How low can the lattice energy of rigid-ion LiBeN be, over all crystal structures?

Ions are modelled as classical hard spheres with central point charges: Li⁺ of radius 0.75 Å, Be²⁺ of radius 0.35 Å and N³⁻ of radius 1.45 Å. Two ions that don't overlap have the energy Z_i Z_j/r, with r in Å, so the unit is e²/(4πε₀ Å), about 14.4 eV. The radii only define a model, which needn't reproduce a real compound. Bound E₀, the infimum of the Ewald energy per formula unit over all periodic arrangements with the composition LiBeN, at any density and with any cell.

Bounds are rounded outwards (lower ones down, upper ones up), and the separate crystals' energies up. Gaps come from the printed bounds, as does the final percentage saved, which is rounded up.

Onsager spreads each charge over its ion's surface. By Newton's theorem no pair energy changes, and the total with the self-energies Z²/(2R) is a nonnegative field energy. So E₀ ≥ −(1/0.75 + 4/0.35 + 9/1.45)/2 ≈ −(1.3333 + 11.4286 + 6.2069)/2 ≥ −9.49. Shells of like sign may overlap, since that only lowers their repulsion. So the cations' shells can grow by δ if the anions' shrink by δ. The best δ solves 1/(0.75 + δ)² + 4/(0.35 + δ)² = 9/(1.45 − δ)², and δ = 0.39 gives E₀ ≥ −(1/1.14 + 4/0.74 + 9/1.06)/2 ≈ −(0.8772 + 5.4054 + 8.4906)/2 ≥ −7.39.

The contact distances are Li–Li 1.5, Li–Be 1.1, Li–N 2.2, Be–Be 0.7, Be–N 1.8, N–N 2.9, and the radius ratios are 0.52 and 0.24. Each structure type (or its antitype) below has its free parameters tuned within a range and is shrunk until ions touch. Only the nearest shells are listed.
type | N around Li | N around Be | touching, to 0.5% | volume (Å³) | E, at most
PbFCl (c/a = 1.68) | 1 at 2.20, 4 at 2.31 | 4 at 1.80, 8 at 3.51 | Li–N, Be–N, N–N | 23.0 | −6.085
half-Heusler | 4 at 2.20, 12 at 4.21 | 4 at 2.20, 12 at 4.21 | Li–N | 32.8 | −5.325
The first is P4/nmm (origin choice 1) with a = 3.018 and c/a = 1.677, N at (0, 1/2, 0.194), Be at (0, 0, 0), Li at (0, 1/2, 0.629). Separate crystals, (1/3) Li₃N (BiF₃ type, −4.354 each) + (1/3) Be₃N₂ (La₂O₃ type, −13.473 each), give −5.942.
The PbFCl type lies 1.305 above the better smearing bound. No shells overlap in it, so all of that is field energy.

More generally, replace each pair energy by a smooth h_ij(r) that is no larger beyond contact. If the matrix of Fourier transforms ĥ_ij(k) is positive semidefinite, the sum of h over all pairs and self-pairs is a sum of squares over k, so E₀ ≥ −[h_LiLi(0) + h_BeBe(0) + h_NN(0)]/2. A semidefinite program takes h_ij as a Gaussian-smoothed pair energy plus a polynomial in r² times a Gaussian, and interval arithmetic verifies it. Its dual is the relaxed optimum, a set of neighbour shells (uncertified, and counted only above 0.02 neighbours) that no crystal need have. Gaps are relative to the best lattice energy found.
method | N touching Li | N touching Be | h_LiLi(0), h_BeBe(0), h_NN(0) | lower bound | gap | seconds (per Gaussian width)
ionic radii | – | – | 1.333, 11.429, 6.207 | −9.49 | 56% | –
shifted radii | – | – | 0.877, 5.405, 8.491 | −7.39 | 21% | –
degree 3 | 2.43 | 6.68 | 0.725, 4.202, 8.484 | −6.706 | 10% | 0.5
degree 7 | 2.47 | 5.66 | 0.7183, 4.0360, 8.2003 | −6.478 | 6.5% | 1.1
degree 15 | 2.29 | 5.67 | 0.7103, 4.0133, 8.2112 | −6.468 | 6.3% | 2.2
degree 23 | 2.29 | 5.67 | 0.710, 4.014, 8.209 | −6.467 | 6.3% | 4.2
So −6.467 ≤ E₀ ≤ −6.085.

nearest shells | relaxed optimum | PbFCl type
Li around Li | 8.34 at 4.07, 0.95 at 4.92 | 4 at 2.50, 4 at 3.02
Be around Li | 3.7 at 2.59, 0.8 at 3.61 | 4 at 2.41, 4 at 3.52
N around Li | 2.29 at 2.20, 3.18 at 3.68 | 1 at 2.20, 4 at 2.31
Be around Be | 8.85 at 2.18, 8.31 at 3.09 | 4 at 2.13, 4 at 3.02
N around Be | 5.67 at 1.80, 10 at 3.19 | 4 at 1.80, 8 at 3.51
N around N | 13.2 at 2.90, 23.1 at 4.72 | 4 at 2.90, 4 at 3.02
Without the hard cores between like charges, the bound falls to −6.613, and the optimum has N–N pairs at 2.68.

So forming LiBeN from the separate crystals above can save at most 8.9% of their lattice energy.